Choosing operators to bound an electron attachment energy: 4 electrons in 5 orbitals of trimethylborane with its B–C4 bond stretched to 3.10 Å

Trimethylborane (C₃H₉B, SMILES CB(C)C, with its heavy atoms numbered from the left), with its B–C4 bond stretched from 1.58 to 3.10 Å. Bond lengths in Å: C4–H12 1.09. We keep 4 electrons in 5 atom-centred combinations of RHF/cc-pVDZ orbitals, and freeze the other 28. They are 1 = sp(C4→H12), 2 = s(H12), 3 = sp(B→C4), 4 = sp(C4→B), 5 = p(B).

Let a_p and b_p remove an up and a down electron from orbital p, and E_pq = a_p†a_q + b_p†b_q. Then H = Σ h_pq E_pq + ½ Σ (pq|rs) (E_pq E_rs − δ_qr E_ps) is defined by these rounded integrals, with h_pq = h_qp and (pq|rs) = (qp|rs) = (rs|pq). Any others are set to zero. That can drop small repulsion integrals, apart from their mean field, which we add to h. With that and the rounding, this H is only a model of the active space. Energies are in millihartree.
h11 = −1687, h22 = −1379, h33 = −892, h44 = −1506, h55 = −669, h12 = −416, h13 = −8, h14 = −103, h15 = −6, h23 = −11, h24 = −12, h25 = 2, h34 = −73, h35 = −7, h45 = −2
(11|11) = 792, (11|22) = 494, (11|33) = 206, (11|44) = 542, (11|55) = 162, (22|22) = 798, (22|33) = 169, (22|44) = 340, (22|55) = 140, (33|33) = 514, (33|44) = 254, (33|55) = 431, (44|44) = 570, (44|55) = 197, (55|55) = 486
(12|12) = 16, (14|14) = 50, (24|24) = 7, (34|34) = 8, (35|35) = 36
(11|12) = 6, (11|13) = 5, (11|14) = 21, (11|15) = −3, (11|23) = −3, (11|34) = −17, (11|35) = 2, (22|12) = 28, (22|13) = 5, (22|14) = 12, (22|23) = −9, (22|24) = −29, (22|25) = −2, (22|34) = −3, (22|35) = 5, (22|45) = 2, (33|12) = −2, (33|14) = 8, (33|24) = 8, (33|34) = −10, (44|12) = −13, (44|14) = 26, (44|24) = 15, (44|34) = −6, (55|14) = 5, (55|24) = 6, (55|34) = −17
(12|14) = 3, (12|24) = −3, (13|14) = −4, (14|35) = 2

Let E₁ be the lowest energy of this finite-basis H for 4 electrons with total spin 0 (sector 1), and E₂ that for 5 electrons with total spin 1/2 (sector 2), in the same orbitals. To bound E₂ − E₁ we need both energies from both sides. ⟨H⟩ is linear in the moments γ_pq = ⟨E_pq⟩ and Γ(pq|rs) = ⟨E_pq E_rs⟩ − δ_qr γ_ps, the spin-free one- and two-electron reduced density matrices (RDMs). As H is real, we can take the state to be real, with γ_pq = γ_qp and Γ(pq|rs) = Γ(rs|pq) = Γ(qp|sr). Minimizing ⟨H⟩ over all values of the moments that meet a chosen set of necessary conditions is a semidefinite program, and gives a lower bound (the variational 2-RDM method, or bootstrap).

Our operators are the excitations E_pq, the triplet excitations M_pq = √6 b_p†a_q, the singlet pairs S_pq = b_q a_p + b_p a_q, the triplet pairs T_pq = √6 a_q a_p, the hole pairs S† and T†, and c_p = √2 a_p and c†. The square roots only clear fractions. Averaging a state over all directions of its spin leaves γ and Γ unchanged, so we always do so, for trial states too. Then γ and Γ determine the averages of our operators' products. Normal ordering gives
⟨E_pq†E_rs⟩ = δ_pr γ_qs + Γ(qp|rs)
⟨S_pq†S_rs⟩ = Γ(pr|qs) + Γ(ps|qr)
⟨T_pq†T_rs⟩ = Γ(pr|qs) − Γ(ps|qr)

The N-representability conditions that we impose are:
- Sum rules, two for the number of electrons and one for the total spin: in sector 1, Σ γ_pp = 4, Σ_r Γ(pq|rr) = 3γ_pq and Σ_r Γ(pr|rq) = 0, and in sector 2, Σ γ_pp = 5, Σ_r Γ(pq|rr) = 4γ_pq and Σ Γ(pq|qp) = −4.
- Box bounds: 0 ≤ γ_pp ≤ 2, 0 ≤ Γ(pp|qq) ≤ 4, and any other γ is within ±1 and Γ within ±2.
- ⟨A†A⟩ ≥ 0 for each single operator A above.
- The square O†O has ⟨O†O⟩ ≥ 0 for every real combination O of the operators in a chosen basis, so that their moment matrix ⟨A†B⟩ is positive semidefinite. It has a block for each type of operator, and the constant 1 counts as type E. Complete blocks give the P (S, T), Q (S†, T†) and G (E, M) conditions.

This H is small enough to diagonalize, so we do that first. To make a trial state for each sector, we take the main kets of its exact lowest state, and optimize and round their amplitudes. Each trial state, which we don't normalize, gives an upper bound. In its kets, pq creates the singlet pair a_p†b_q† + a_q†b_p†, pp creates a_p†b_p†, and a lone p creates a_p†.
ψ₁ = 50|12 34⟩ + 47|11 34⟩ + 35|22 34⟩ + 34|12 44⟩ + 30|11 44⟩ + 28|22 44⟩ + 21|11 33⟩ + 19|12 33⟩ + 12|22 33⟩ − 4|23 44⟩ − 3|13 44⟩ + 2|14 23⟩
Its energy is U₁ ≈ −4273.582, and its correlation energy, counted from the determinant of its most occupied natural orbitals, is 57. The orbitals hold 1.11, 0.89, 0.88, 1.13 and 0.00 electrons, each rounded separately.

ψ₂ = 50|12 44 5⟩ + 43|22 44 5⟩ + 41|11 44 5⟩ + 36|12 34 5⟩ + 33|11 34 5⟩ + 27|22 34 5⟩ + 9|11 33 5⟩ + 9|12 33 5⟩ + 6|22 33 5⟩ + 5|11 35 4⟩ + 5|12 35 4⟩ + 4|22 35 4⟩ + 2|14 23 5⟩ − |11 23 5⟩
Its energy is U₂ ≈ −4126.652, and its correlation energy, counted from the determinant of its most occupied natural orbitals, is 32. The orbitals hold 1.03, 0.97, 0.49, 1.51 and 1.00 electrons. We also solve each sector with complete blocks beforehand, and use those bounds and the exact energies to decide when to stop.

Each sector's gap is its U minus its lower bound, a gain is a rise of that bound, and the window on E₂ − E₁ is the sum of the two gaps. We use one basis for both sectors. We start from 25 operators, and add 10 by a quick search in sector 1 that, after each solve, takes the candidate with the highest estimated gain per operator. That gives this basis:
Complete blocks: S†, T†
Block S: all but S13, S15, S25, S35 and S45
The bounds are then −4358.9 and −4532.

At each step we look for single operators or groups of up to three that would rule out either sector's minimizer, and shortlist them by cheap estimates that use the trial states. We try each candidate by solving both sectors again, and keep the one that narrows the window most per operator. Those that we show or work through are picked afterwards: the winner, the best for each sector alone, and a sample that favours the better ones. We give each with the lowest eigenvalue that its block would have at each sector's minimizer. It can gain only where that is negative. Choices are made before rounding, and ties or very near ties are broken arbitrarily. Gains, losses and computed bounds follow from the rounded gaps, so a very small gain or loss shows as zero. Moments, matrix entries, weights and other diagnostics are each rounded from unrounded values, so they can disagree in the last digits, or show as zero when small. Numbers are computed in floating point unless they are called proved. Proved bounds are rounded outwards, and their differences come from the printed numbers. By the minimizer we mean the optimal moments, taken near their analytic centre if they aren't unique.

The dual solution is a certificate: it writes ⟨H⟩ as the bound plus nonnegative terms, such as weighted squares. A term's slack is its value in ψ, so the slacks add up to the gap and show where the bound, or ψ, falls short. In a tight certificate, an operator's square can therefore have a large weight only if the operator nearly annihilates ψ. A certificate's split into squares isn't unique, so squares that we quote in different places can come from different splits.

Step 1. The gaps are 85.3 and 405. We try 12 candidates, and show 8.
Sector 1. Terms with most slack, taking at most one from each block: the square of T14† + 0.5 T23† + 0.4 T24† + 0.2 T13† + … with weight 33 has 32; the square of S14† + 0.66 S24† − 0.54 S22† − 0.28 S12† + … with weight 21 has 9.
Sector 1. The off-diagonal moments that lower the minimizer's energy most, relative to ψ₁, are Γ(34|55) = 0.24 (0.00 in ψ₁; coefficient −34 in ⟨H⟩, counting every term with this moment), γ14 = 0.07 (0.03 in ψ₁; coefficient −206 in ⟨H⟩), γ15 = 0.53 (0.00 in ψ₁; coefficient −12 in ⟨H⟩) and Γ(14|35) = −1.32 (0.00 in ψ₁; coefficient 4 in ⟨H⟩).
The minimizer in sector 2 has Γ(11|44) = 0.34 (1.52 in ψ₂), Γ(14|41) = −0.01 (−0.79 in ψ₂; coefficient 50 in ⟨H⟩), Γ(24|42) = 0.08 (−0.72 in ψ₂; coefficient 7 in ⟨H⟩), Γ(12|44) = 1.53, Γ(14|42) = −1.03 and Γ(22|44) = 0.75. For O = T14 − 0.9 T24,
⟨O†O⟩ = [Γ(11|44) − Γ(14|41)] + 0.81[Γ(22|44) − Γ(24|42)] − 1.8[Γ(12|44) − Γ(14|42)] = 0.35 + 0.54 − 4.61 = −3.72, against 0.10 in ψ₂.
add | eigenvalue in sector 1 | in sector 2 | gain in sector 1 | in sector 2
E31, E32 | −0.14 | −1.0 | 2.2 | 7
E44, E55 | 0.19 | −0.92 | 0.0 | 27
S13 | −0.87 | −0.21 | 6.7 | 1
S15 | −1.2 | −0.68 | 12.0 | 5
S25 | −1.1 | −0.78 | 6.3 | 4
T12, T15 | −1.8 | −0.40 | 9.6 | 3
T14, T23, T45 | −1.9 | −0.21 | 12.1 | 0
T14, T24 | −0.46 | −2.1 | 18.7 | 147
We keep T14 and T24. The operator T14 − T24 takes an electron from the antibonding combination of sp(C4→H12) and s(H12), φ1 − φ2 (where φ_p is orbital p), which holds only 0.017 electrons. So its square averages to only 0.075 in ψ₂, against 2.3 for T14 alone. The new certificate in sector 2 has T14 in the square of T14 − 0.79 T24, with weight 55.

Step 2. The gaps are 66.6 and 258.4. We try 21 candidates, and show 10.
The minimizer in sector 1 has Γ(11|15) = 0.47 (0.00 in ψ₁; coefficient −6 in ⟨H⟩), Γ(11|25) = −1.01 (0.00 in ψ₁; coefficient 0 in ⟨H⟩), Γ(11|11) = 0.45, Γ(11|12) = 0.53, Γ(11|22) = 0.64, Γ(11|55) = 0.11, Γ(12|21) = 0.64, Γ(12|51) = 0.79 and Γ(15|51) = −0.05. For O = S15 − 0.9 S11 + 0.5 S12,
⟨O†O⟩ = [Γ(11|55) + Γ(15|51)] + 1.62Γ(11|11) + 0.25[Γ(11|22) + Γ(12|21)] − 3.6Γ(11|15) + [Γ(11|25) + Γ(12|51)] − 1.8Γ(11|12) = 0.06 + 0.73 + 0.32 − 1.69 − 0.22 − 0.95 = −1.75, against 0.15 in ψ₁.
add | eigenvalue 1 | eigenvalue 2 | gain 1 | gain 2
E22, E33 | 0.60 | −0.70 | 0.0 | 13.0
E44, E55 | 0.058 | −0.42 | 0.0 | 20.5
S13 | −0.60 | −0.89 | 3.0 | 4.8
S15 | −1.3 | −1.3 | 13.8 | 5.8
S25 | −1.1 | −0.71 | 6.4 | 3.2
T12 | −0.034 | −0.079 | 0.1 | 0.2
T13, T23, T45 | −2.7 | −0.88 | 12.4 | 16.4
T23 | −0.18 | −0.24 | 1.6 | 12.1
T34 | −0.49 | −0.0039 | 0.7 | 0.0
T45 | −0.18 | −0.058 | 1.6 | 0.4
We keep S15, which takes a singlet pair from sp(C4→H12) and p(B). Since S15 takes an electron from the nearly empty p(B), it nearly annihilates ψ₁, and its square averages to about 0 there. The new certificate in sector 1 has S15 in the square of S11 − 0.99 S22 + 0.64 S23 − 0.35 S15 − 0.09 S34 + …, with weight 14, and its cross terms with S15 supply 0.93 of the coefficient 4 of Γ(14|53) in ⟨H⟩.

Step 3. The gaps are 52.8 and 252.6. We try 20 candidates, and show 10.
Sector 1. Slack in each block or other part of the certificate, leaving out any that rounds to zero: S 9, S† 13, T 10, T† 21.
Sector 1. Off the diagonal, the energy is lowered most by Γ(34|55) = 0.25 (0.00 in ψ₁; coefficient −34 in ⟨H⟩), Γ(14|35) = −1.11 (0.00 in ψ₁; coefficient 4 in ⟨H⟩) and Γ(14|33) = −0.17 (0.03 in ψ₁; coefficient 16 in ⟨H⟩).
The minimizer in sector 2 has Γ(11|44) = 0.62 (1.52 in ψ₂) and Γ(14|41) = −0.31 (−0.79 in ψ₂; coefficient 50 in ⟨H⟩). For A = T14, B = T24 and C = T23,
⟨A†A⟩ = Γ(11|44) − Γ(14|41) = 0.93
⟨A†B⟩ = Γ(12|44) − Γ(14|42) = 1.18, ⟨B†B⟩ = Γ(22|44) − Γ(24|42) = 1.50
⟨A†C⟩ = Γ(12|43) − Γ(13|42) = 1.17, ⟨B†C⟩ = Γ(22|34) − Γ(23|42) = 0.18, ⟨C†C⟩ = Γ(22|33) − Γ(23|32) = 2.63
So O = A − 0.6B − 0.4C has ⟨O†O⟩ = −0.37, against 0.20 in ψ₂.
add | eigenvalue 1 | eigenvalue 2 | gain 1 | gain 2
E22, E33 | 0.60 | −0.69 | 0.0 | 15.0
E35, E41 | −0.77 | 0.024 | 3.1 | 0.0
E44, E55 | 0.067 | −0.41 | 0.0 | 19.9
M43, M45 | 0.12 | −1.7 | 0.0 | 2.1
S13 | −0.71 | −1.0 | 3.4 | 4.9
S25 | −0.35 | −0.43 | 0.9 | 0.8
S45 | −1.1 | −1.3 | 1.3 | 7.5
T23 | −0.23 | −0.25 | 2.4 | 12.8
T25 | −0.14 | −0.40 | 0.2 | 2.1
T45 | −0.94 | −0.019 | 1.3 | 0.1
We keep T23, which takes a triplet pair from s(H12) and sp(B→C4).

Step 4. The gaps are 50.4 and 239.8. We try 19 candidates, and show 9.
Sector 1. Terms with most slack: the square of T14† + 0.62 T24† + 0.12 T23† − 0.07 T12† + … with weight 56 has 12; the square of T14 − 0.75 T24 − 0.08 T23 with weight 54 has 10.
The minimizer in sector 2 has Γ(12|53) = 1.40 (0.00 in ψ₂; coefficient 0 in ⟨H⟩) and Γ(13|52) = −1.36 (0.00 in ψ₂; coefficient 0 in ⟨H⟩). For A = T15, B = T23 and C = T24,
⟨A†A⟩ = Γ(11|55) − Γ(15|51) = 3.00
⟨A†B⟩ = Γ(12|53) − Γ(13|52) = 2.76, ⟨B†B⟩ = Γ(22|33) − Γ(23|32) = 2.48
⟨A†C⟩ = Γ(12|54) − Γ(14|52) = −1.90, ⟨B†C⟩ = Γ(22|34) − Γ(23|42) = 0.50, ⟨C†C⟩ = Γ(22|44) − Γ(24|42) = 1.54
So O = A − 0.9B + 0.9C has ⟨O†O⟩ = −2.9, against 2.0 in ψ₂.
add | eigenvalue 1 | eigenvalue 2 | gain 1 | gain 2
E11, E33, E55 | −0.088 | −1.0 | 2.7 | 137.8
E35, E41 | −0.65 | 0.014 | 2.7 | 0.0
M43, M45 | −0.19 | −1.7 | 0.1 | 1.9
S13 | −0.63 | −0.71 | 3.3 | 3.8
S25 | −0.33 | −0.29 | 1.0 | 0.7
S35 | −1.4 | −1.2 | 1.4 | 6.2
T13 | −0.30 | −0.36 | 1.6 | 2.1
T15 | −1.1 | −1.3 | 2.1 | 1.8
T45 | −1.1 | −0.15 | 1.6 | 1.1
We keep E11, E33 and E55.

Step 5. The gaps are 47.7 and 102.0. We try 28 candidates, and show 7.
The minimizer in sector 2 has Γ(12|53) = 0.75 (0.00 in ψ₂; coefficient 0 in ⟨H⟩) and Γ(13|52) = −0.72 (0.00 in ψ₂; coefficient 0 in ⟨H⟩). For A = T23, B = T15 and C = T24,
⟨A†A⟩ = Γ(22|33) − Γ(23|32) = 1.12
⟨A†B⟩ = Γ(12|53) − Γ(13|52) = 1.47, ⟨B†B⟩ = Γ(11|55) − Γ(15|51) = 1.07
⟨A†C⟩ = Γ(22|34) − Γ(23|42) = 1.29, ⟨B†C⟩ = Γ(12|54) − Γ(14|52) = −0.81, ⟨C†C⟩ = Γ(22|44) − Γ(24|42) = 1.82
So O = A − 0.9B − 0.7C has ⟨O†O⟩ = −2.6, against 1.4 in ψ₂.
add | eigenvalue 1 | eigenvalue 2 | gain 1 | gain 2
E12 | −0.11 | −0.056 | 18.6 | 9.8
E21 | −0.075 | −0.14 | 3.8 | 33.6
E22 | −0.000004 | −0.29 | 0.0 | 33.7
E44 | −0.00011 | −0.14 | 0.0 | 18.5
E45 | −0.054 | −0.49 | 0.0 | 4.1
S13 | −0.50 | −1.1 | 2.3 | 5.6
T15 | −1.0 | −1.1 | 2.0 | 2.3
We keep E21, which moves an electron from sp(C4→H12) to s(H12).

Step 6. The gaps are 43.9 and 68.4. We try 28 candidates, and show 7.
The minimizer in sector 1 has Γ(11|33) = 1.14 (0.99 in ψ₁) and Γ(11|11) = 0.47 (0.53 in ψ₁). For A = E11, B = E12 and C = E33,
⟨A†A⟩ = γ11 + Γ(11|11) = 1.58
⟨A†B⟩ = γ12 + Γ(11|12) = 1.499, ⟨B†B⟩ = γ22 + Γ(12|21) = 1.52
⟨A†C⟩ = Γ(11|33) = 1.137, ⟨B†C⟩ = Γ(12|33) = 0.84, ⟨C†C⟩ = γ33 + Γ(33|33) = 0.95
So O = A − 0.6B − 0.6C has ⟨O†O⟩ = −0.089, against 0.11 in ψ₁.
add | eigenvalue 1 | eigenvalue 2 | gain 1 | gain 2
E12 | −0.10 | −0.029 | 16.3 | 6.2
E22, E35 | −0.42 | −1.0 | 13.8 | 9.9
E43 | −0.13 | −0.13 | 10.3 | 10.0
M15, M43 | −1.0 | −0.55 | 1.8 | 1.5
S25 | −0.33 | −0.19 | 1.1 | 1.0
T15, T25 | −1.2 | −2.2 | 2.3 | 6.0
T25 | −0.30 | −0.81 | 0.9 | 5.4
We keep E12, which moves an electron from s(H12) to sp(C4→H12). The operator E12 − 0.9 E11 takes an electron from the antibonding combination of s(H12) and sp(C4→H12), φ2 − 0.9φ1, which holds only 0.018 electrons. So its square averages to only 0.044 in ψ₁, against 1.5 for E12 alone. The new certificate in sector 1 has E12 in the square of E11 − 0.77 E55 − 0.68 E12 − 0.58 E33 + …, with weight 90.

Step 7. The gaps are 27.59 and 62.2. We try 28 candidates, and show 8.
The minimizer in sector 1 has Γ(14|35) = −0.83 (0.00 in ψ₁; coefficient 4 in ⟨H⟩) and Γ(15|34) = 0.42 (0.00 in ψ₁; coefficient 0 in ⟨H⟩). For A = T45, B = T13 and C = T35,
⟨A†A⟩ = Γ(44|55) − Γ(45|54) = 0.00
⟨A†B⟩ = Γ(14|35) − Γ(15|34) = −1.26, ⟨B†B⟩ = Γ(11|33) − Γ(13|31) = 1.61
⟨A†C⟩ = Γ(34|55) − Γ(35|54) = 0.32, ⟨B†C⟩ = Γ(13|35) − Γ(15|33) = −0.44, ⟨C†C⟩ = Γ(33|55) − Γ(35|53) = 0
So O = A + 0.5B − 0.1C has ⟨O†O⟩ = −0.88, against 0.37 in ψ₁.
add | eigenvalue 1 | eigenvalue 2 | gain 1 | gain 2
E13 | −0.16 | −0.39 | 1.09 | 3.9
E22 | −0.050 | −0.15 | 5.65 | 4.8
E34 | −0.053 | −0.054 | 1.76 | 6.7
E35 | −0.51 | −0.63 | 0.54 | 2.4
E43 | −0.062 | −0.11 | 1.11 | 7.3
E54 | −0.0063 | −0.42 | 0.02 | 4.6
T13, T35, T45 | −1.8 | −0.58 | 4.14 | 1.7
T25 | −0.29 | −0.82 | 0.68 | 5.0
We keep E22, which counts the electrons in s(H12). The operator E22 − 0.9 E21 takes an electron from the antibonding combination of s(H12) and sp(C4→H12), φ2 − 0.9φ1, which holds only 0.018 electrons. So its square averages to only 0.050 in ψ₁, against 1.2 for E22 alone. The new certificate in sector 1 has E22 in the square of E11 − 0.73 E22 − 0.68 E12 + 0.66 E21 + …, with weight 67.

Step 8. The gaps are 21.94 and 57.4. We try 27 candidates, and show 10.
The minimizer in sector 2 has Γ(12|31) = 0.31 (0.00 in ψ₂; coefficient 0 in ⟨H⟩) and Γ(13|31) = −0.55 (−0.24 in ψ₂; coefficient 0 in ⟨H⟩). For A = E13, B = E11 and C = E12,
⟨A†A⟩ = γ33 + Γ(13|31) = 0.04
⟨A†B⟩ = γ13 + Γ(11|13) = −0.25, ⟨B†B⟩ = γ11 + Γ(11|11) = 1.46
⟨A†C⟩ = γ23 + Γ(12|31) = 0.26, ⟨B†C⟩ = γ12 + Γ(11|12) = 1.42, ⟨C†C⟩ = γ22 + Γ(12|21) = 1.63
So O = A + 0.6B − 0.6C has ⟨O†O⟩ = −0.48, against 0.27 in ψ₂.
add | eigenvalue 1 | eigenvalue 2 | gain 1 | gain 2
E13 | −0.25 | −0.37 | 1.46 | 3.2
E35 | −0.69 | −1.0 | 1.82 | 5.2
E43 | −0.094 | −0.10 | 1.44 | 7.7
M15, M43 | −1.2 | −0.57 | 1.82 | 1.5
S35 | −1.2 | −1.6 | 0.94 | 6.8
S45 | −0.69 | −1.0 | 1.18 | 7.0
T13, T34, T45 | −2.1 | −0.57 | 6.37 | 4.1
T15 | −1.2 | −1.0 | 1.76 | 3.2
T25 | −0.42 | −0.79 | 1.20 | 4.5
T45 | −1.2 | −0.23 | 1.44 | 1.0
We keep E43, which moves an electron from sp(B→C4) to sp(C4→B).

Step 9. The gaps are 20.50 and 49.7. We try 29 candidates, and show 9.
Sector 1. Slack by part: single operators 0.3, E 2.8, S 3.6, S† 7.6, T 0.1, T† 6.1.
Sector 1. Terms with most slack: the square of T23† + 0.91 T24† + 0.38 T25† − 0.29 T45† + … with weight 2.8 has 3.7; the square of S14† + 0.84 S24† − 0.37 S13† − 0.31 S22† + … with weight 45 has 2.9.
Sector 2. Slack by part: single operators 5, E 8, S 6, S† 14, T 4, T† 13.
Sector 2. Terms with most slack: the square of T24† − 0.82 T13† − 0.77 T14† + 0.68 T23† + … with weight 5.6 has 7; the square of E11 − 0.73 E55 − 0.66 E33 + 0.27 E21 + … with weight 127 has 6.
Sector 2. Off the diagonal, the energy is lowered most by γ14 = 0.04 (0.00 in ψ₂; coefficient −206 in ⟨H⟩), Γ(35|53) = −0.50 (−0.34 in ψ₂; coefficient 36 in ⟨H⟩) and Γ(22|35) = −0.49 (0.00 in ψ₂; coefficient 10 in ⟨H⟩).
The minimizer in sector 2 has Γ(12|35) = 0.97 (0.00 in ψ₂; coefficient 0 in ⟨H⟩) and Γ(22|35) = −0.49 (0.00 in ψ₂; coefficient 10 in ⟨H⟩). For A = E35, B = E21 and C = E22,
⟨A†A⟩ = γ55 + Γ(35|53) = 0.46
⟨A†B⟩ = Γ(12|35) = 0.97, ⟨B†B⟩ = γ11 + Γ(12|21) = 1.72
⟨A†C⟩ = Γ(22|35) = −0.49, ⟨B†C⟩ = γ12 + Γ(12|22) = 1.39, ⟨C†C⟩ = γ22 + Γ(22|22) = 1.25
So O = A − 0.9B + 0.8C has ⟨O†O⟩ = −1.9, against 0.73 in ψ₂.
add | eigenvalue 1 | eigenvalue 2 | gain 1 | gain 2
E35 | −0.77 | −1.3 | 1.77 | 5.7
E53 | −0.27 | −1.4 | 1.07 | 5.6
E54 | −0.079 | −0.52 | 0.09 | 4.4
M15, M43 | −1.2 | −0.51 | 1.75 | 0.9
S13 | −0.49 | −0.62 | 2.06 | 3.9
S45 | −0.66 | −1.0 | 1.04 | 5.0
T12 | −0.24 | −0.36 | 0.58 | 1.6
T13, T34, T45 | −2.1 | −0.68 | 6.64 | 8.2
T34 | −0.46 | −0.37 | 0.86 | 1.6
We keep E35, which moves an electron from p(B) to sp(B→C4). The new certificate in sector 2 has E35 in the square of E22 − 0.73 E55 − 0.39 E33 + 0.13 E35 + …, with weight 23, and its cross terms with E35 supply 5.9 of the coefficient 10 of Γ(22|35) in ⟨H⟩.

Step 10. The gaps are 18.73 and 44.0. We try 26 candidates, and show 7.
The minimizer in sector 1 has Γ(14|35) = −0.90 (0.00 in ψ₁; coefficient 4 in ⟨H⟩) and Γ(24|35) = 0.87 (0.00 in ψ₁; coefficient 0 in ⟨H⟩). For A = E35, B = E41 and C = E42,
⟨A†A⟩ = γ55 + Γ(35|53) = 0.04
⟨A†B⟩ = Γ(14|35) = −0.90, ⟨B†B⟩ = γ11 + Γ(14|41) = 0.50
⟨A†C⟩ = Γ(24|35) = 0.87, ⟨B†C⟩ = γ12 + Γ(14|42) = 0.43, ⟨C†C⟩ = γ22 + Γ(24|42) = 0.39
So O = A + 0.7B − 0.7C has ⟨O†O⟩ = −2.4, against 0.01 in ψ₁.
add | eigenvalue 1 | eigenvalue 2 | gain 1 | gain 2
E34 | −0.078 | −0.081 | 1.52 | 5.5
E41 | −0.67 | −0.42 | 3.32 | 2.0
E41, E42 | −1.2 | −0.84 | 3.40 | 3.3
M15, M25, M43 | −1.8 | −0.69 | 2.14 | 1.2
M15, M43 | −1.2 | −0.64 | 2.10 | 1.2
S13 | −0.41 | −0.63 | 2.34 | 3.6
T35 | −0.61 | −0.30 | 0.82 | 0.9
We keep E34, which moves an electron from sp(C4→B) to sp(B→C4). The operator E34 − 1.8 E33 takes an electron from the antibonding combination of sp(C4→B) and sp(B→C4), φ4 − 1.8φ3, which holds only 0.05 electrons. So its square averages to only 0.30 in ψ₂, against 1.9 for E34 alone. The new certificate in sector 2 has E34 in the square of E55 + 0.93 E33 − 0.78 E11 − 0.27 E34 + …, with weight 60, and its cross terms with E34 supply −33 of the coefficient −34 of Γ(34|55) in ⟨H⟩.

Step 11. The gaps are 17.21 and 38.5. We try 27 candidates, and show 8.
The minimizer in sector 2 has Γ(33|44) = 0.695 (0.46 in ψ₂), Γ(44|44) = 0.865 (1.05 in ψ₂), γ33 = 0.638, γ34 = 0.821, γ44 = 1.418, Γ(33|33) = 0.071, Γ(33|34) = 0.160, Γ(34|43) = 0.524 and Γ(34|44) = 0.696. For O = E43 − 0.8 E44 + 0.6 E33,
⟨O†O⟩ = [γ33 + Γ(34|43)] + 0.64[γ44 + Γ(44|44)] + 0.36[γ33 + Γ(33|33)] − 1.6[γ34 + Γ(34|44)] + 1.2Γ(33|34) − 0.96Γ(33|44) = 1.162 + 1.461 + 0.255 − 2.427 + 0.192 − 0.667 = −0.024, against 0.078 in ψ₂.
add | eigenvalue 1 | eigenvalue 2 | gain 1 | gain 2
E13 | −0.19 | −0.30 | 1.49 | 1.7
E41 | −0.67 | −0.34 | 3.44 | 1.6
E44 | −0.060 | −0.12 | 1.82 | 6.7
M15, M25, M43 | −1.6 | −0.63 | 2.35 | 1.5
M15, M43 | −1.2 | −0.58 | 2.08 | 1.5
S13, S35 | −0.94 | −1.2 | 4.11 | 5.6
S35 | −0.94 | −0.76 | 1.03 | 1.0
T25 | −0.46 | −0.0017 | 0.67 | 0.0
We keep E44, which counts the electrons in sp(C4→B). The operator E44 − 1.8 E43 takes an electron from the antibonding combination of sp(C4→B) and sp(B→C4), φ4 − 1.8φ3, which holds only 0.05 electrons. So its square averages to only 0.21 in ψ₂, against 2.6 for E44 alone. The new certificate in sector 2 has E44 in the square of E11 − 0.95 E33 − 0.89 E55 + 0.62 E44 − 0.54 E43 + …, with weight 62, and its cross terms with E44 supply −41 of the coefficient −146 of γ34 in ⟨H⟩.

Step 12. The gaps are 15.39 and 31.8. We try 25 candidates, and show 7.
Sector 2. Slack by part: single operators 5.9, E 5.1, S 3.9, S† 9.8, T 1.6, T† 5.5.
The minimizer in sector 2 has Γ(11|13) = −0.22 (0.00 in ψ₂; coefficient 10 in ⟨H⟩), Γ(11|23) = 0.34 (0.00 in ψ₂; coefficient −6 in ⟨H⟩), Γ(11|11) = 0.43, Γ(11|12) = 0.51, Γ(11|22) = 0.64, Γ(11|33) = 0.66, Γ(12|21) = 0.64, Γ(12|31) = −0.05 and Γ(13|31) = −0.41. For O = S11 + S13 − 0.8 S12,
⟨O†O⟩ = 2Γ(11|11) + [Γ(11|33) + Γ(13|31)] + 0.64[Γ(11|22) + Γ(12|21)] + 4Γ(11|13) − 3.2Γ(11|12) − 1.6[Γ(11|23) + Γ(12|31)] = 0.86 + 0.25 + 0.82 − 0.88 − 1.63 − 0.46 = −1.04, against 0.31 in ψ₂.
add | eigenvalue 1 | eigenvalue 2 | gain 1 | gain 2
E13 | −0.23 | −0.33 | 1.63 | 2.5
E31 | −0.16 | −0.30 | 1.41 | 2.3
E41 | −0.63 | −0.31 | 3.02 | 1.3
M15, M25, M43 | −1.6 | −0.61 | 1.92 | 1.3
M15, M43 | −1.1 | −0.54 | 1.79 | 1.3
S13 | −0.38 | −0.64 | 2.23 | 5.6
S25 | −0.30 | −0.19 | 1.42 | 0.6
We keep S13, which takes a singlet pair from sp(C4→H12) and sp(B→C4). The new certificate in sector 2 has S13 in the square of S11 − 0.74 S22 + 0.57 S13 − 0.27 S12 + …, with weight 13, and its cross terms with S13 supply −4.1 of the coefficient −6 of Γ(11|23) in ⟨H⟩.

Step 13. The gaps are 13.16 and 26.19. We try 24 candidates, and show 10.
Sector 1. Slack by part: single operators 0.5, E 1.5, S 3.4, S† 4.5, T† 3.3.
Sector 1. Terms with most slack: the square of T13† + 0.67 T15† + 0.63 T45† + 0.58 T25† + … with weight 2.3 has 1.9; the square of S14† + 0.69 S24† + 0.55 S11† − 0.28 S22† + … with weight 55 has 1.8.
Sector 2. Off the diagonal, the energy is lowered most by γ14 = 0.06 (0.00 in ψ₂; coefficient −206 in ⟨H⟩), Γ(35|53) = −0.49 (−0.34 in ψ₂; coefficient 36 in ⟨H⟩), Γ(14|35) = −0.66 (0.00 in ψ₂; coefficient 4 in ⟨H⟩) and γ15 = 0.17 (0.00 in ψ₂; coefficient −12 in ⟨H⟩).
The minimizer in sector 2 has Γ(34|53) = −0.34 (0.00 in ψ₂; coefficient 0 in ⟨H⟩) and Γ(35|55) = −0.16 (0.00 in ψ₂; coefficient 0 in ⟨H⟩). For A = E53, B = E43, C = E44 and D = E55,
⟨A†A⟩ = γ33 + Γ(35|53) = 0.08
⟨A†B⟩ = Γ(34|53) = −0.34, ⟨B†B⟩ = γ33 + Γ(34|43) = 1.04
⟨A†C⟩ = Γ(35|44) = −0.20, ⟨B†C⟩ = γ34 + Γ(34|44) = 1.47, ⟨C†C⟩ = γ44 + Γ(44|44) = 2.45
⟨A†D⟩ = γ35 + Γ(35|55) = −0.32, ⟨B†D⟩ = Γ(34|55) = 0.80, ⟨C†D⟩ = Γ(44|55) = 1.39, ⟨D†D⟩ = γ55 + Γ(55|55) = 0.96
So O = A + 0.6B − 0.5C + 0.5D has ⟨O†O⟩ = −0.32, against 0.21 in ψ₂.
add | eigenvalue 1 | eigenvalue 2 | gain 1 | gain 2
E14 | −0.030 | −0.0048 | 0.37 | 0.29
E25 | −0.44 | −0.13 | 1.52 | 1.01
E41 | −0.63 | −0.33 | 3.12 | 0.88
E41, E42 | −1.1 | −0.73 | 3.74 | 1.90
E42 | −0.62 | −0.30 | 2.53 | 0.67
E45 | −0.34 | −0.13 | 1.56 | 0.47
E53 | −0.020 | −0.21 | 0.33 | 0.42
S35 | −0.54 | −1.1 | 1.28 | 1.48
S45 | −0.94 | −0.62 | 1.23 | 1.71
T12 | −0.15 | −0.12 | 0.73 | 0.92
We keep E41, which moves an electron from sp(C4→H12) to sp(C4→B).

Step 14. The gaps are 10.04 and 25.31. We try 27 candidates, and show 8.
The minimizer in sector 2 has Γ(12|25) = −0.39 (0.00 in ψ₂; coefficient 0 in ⟨H⟩), Γ(15|22) = 0.16 (0.00 in ψ₂; coefficient 0 in ⟨H⟩), Γ(11|22) = 0.63, Γ(12|21) = 0.63, Γ(22|55) = 0.91 and Γ(25|52) = −0.49. For O = T12 + 0.3 T25,
⟨O†O⟩ = [Γ(11|22) − Γ(12|21)] + 0.09[Γ(22|55) − Γ(25|52)] + 0.6[Γ(12|25) − Γ(15|22)] = 0.00 + 0.13 − 0.33 = −0.20, against 0.13 in ψ₂.
add | eigenvalue 1 | eigenvalue 2 | gain 1 | gain 2
E45 | −0.38 | −0.16 | 1.49 | 0.48
E53 | −0.015 | −0.22 | 0.23 | 0.35
E53, E54 | −0.16 | −0.63 | 0.84 | 1.22
M11, M22 | −0.0026 | −0.056 | 0.02 | 3.45
S35 | −0.69 | −0.83 | 1.25 | 0.77
T12 | −0.062 | −0.093 | 0.56 | 0.90
T12, T25 | −0.50 | −0.28 | 1.87 | 2.63
T15 | −0.14 | −0.056 | 0.19 | 0.39
We keep T12 and T25.

Step 15. The gaps are 8.17 and 22.68. We try 27 candidates, and show 5.
Sector 1. Terms with most slack: the square of S14† + 0.73 S24† + 0.2 S11† + 0.19 S44† + … with weight 76 has 1.3; the square of S14 − 0.81 S24 − 0.36 S11 + 0.34 S22 + … with weight 45 has 1.1; the square of E55 + 0.91 E33 − 0.82 E22 − 0.41 E11 + … with weight 30 has 0.7.
Sector 2. Slack by part: single operators 5.3, E 6.7, S 2.4, S† 3.4, T 1.8, T† 3.1.
Sector 2. Terms with most slack: the square of S35 with weight 35 has 5; the square of E55 + 0.98 E33 − 0.68 E11 + 0.48 E43 + … with weight 90 has 4.0; the square of S12† + 0.8 S22† + 0.77 S44† + 0.6 S11† + … with weight 32 has 1.7.
The minimizer in sector 2 has Γ(13|32) = −0.33 (−0.24 in ψ₂; coefficient 0 in ⟨H⟩), Γ(12|33) = 0.54 (0.48 in ψ₂; coefficient −4 in ⟨H⟩), Γ(23|32) = −0.20 (−0.25 in ψ₂; coefficient 0 in ⟨H⟩), Γ(11|33) = 0.60, Γ(13|31) = −0.20 and Γ(22|33) = 0.51. For O = T23 − 0.9 T13,
⟨O†O⟩ = [Γ(22|33) − Γ(23|32)] + 0.81[Γ(11|33) − Γ(13|31)] − 1.8[Γ(12|33) − Γ(13|32)] = 0.71 + 0.65 − 1.57 = −0.21, against 0.020 in ψ₂.
add | eigenvalue 1 | eigenvalue 2 | gain 1 | gain 2
E25 | −0.54 | −0.11 | 1.07 | 0.42
E42 | −0.081 | −0.25 | 0.14 | 1.04
E45 | −0.26 | −0.065 | 1.05 | 0.12
E53 | −0.012 | −0.16 | 0.18 | 0.47
T13 | −0.16 | −0.20 | 1.42 | 2.24
We keep T13, which takes a triplet pair from sp(C4→H12) and sp(B→C4). To see why T13 and T24 go together, note that T13|11 34 5⟩ = T24|12 44 5⟩. These kets have amplitudes 33 and 50 in ψ₂, so they cancel in T13 − 0.66 T24. Its square averages to 0.10 in ψ₂, against 0.78 for T13 alone. The new certificate in sector 2 has T13 in the square of T13 − 0.99 T24 + 0.74 T14 − 0.69 T23 + …, with weight 11.

With 19 operators added, the gaps are 6.75 and 20.44. We stop here to keep the program small. Complete blocks would leave 2.072 and 6.48. This is what each of the earlier choices is now worth:
operators | loss in sector 1 if removed | in sector 2
T14, T24 | 2.28 | 3.56
S15 | 2.75 | 1.79
T23 | 0.28 | 0.41
E11, E33, E55 | 6.00 | 203.9
E21 | 3.22 | 4.33
E12 | 4.35 | 7.18
E22 | 3.55 | 4.06
E43 | 1.69 | 10.6
E35 | 3.56 | 2.50
E34 | 0.82 | 11.2
E44 | 1.06 | 9.34
S13 | 1.68 | 1.67
E41 | 3.28 | 0.85
T12, T25 | 2.86 | 3.60

The sum-of-squares certificate for the conditions that we chose, rounded to rational numbers and verified in exact arithmetic, proves E₁ ≥ −4280.34. These are some of its main squares:
weight | operator | slack
173 | E22 + 0.74 E12 − 0.59 E11 − 0.55 E21 + … | 0.3
73 | S12† + 0.75 S11† + 0.5 S22† − 0.08 S24† + … | 0.3
50 | S12 − 0.64 S22 − 0.59 S11 − 0.11 S44 + … | 0.4
48 | S14 − 0.91 S24 + 0.13 S22 − 0.09 S11 + … | 1.1

The sum-of-squares certificate for the conditions that we chose, rounded to rational numbers and verified in exact arithmetic, proves E₂ ≥ −4147.10. These are some of its main squares:
weight | operator | slack
153 | E22 − 0.58 E21 + 0.58 E12 − 0.45 E11 + … | 1.3
100 | E11 − 0.9 E55 − 0.84 E33 − 0.48 E12 + … | 2.3
77 | S12† + 0.71 S22† + 0.56 S11† − 0.07 S24† + … | 0.7
34 | S12 − 0.8 S22 − 0.48 S11 + 0.15 S24 + … | 0.7

With the trial states, we have proved −4280.34 ≤ E₁ ≤ −4273.58 and −4147.10 ≤ E₂ ≤ −4126.65, and so 126.48 ≤ E₂ − E₁ ≤ 153.69. In particular, sector 1 is the lower. This holds for this rounded H, and is not a bound for the real molecule. Our earlier diagonalization gave E₂ − E₁ ≈ 146.90.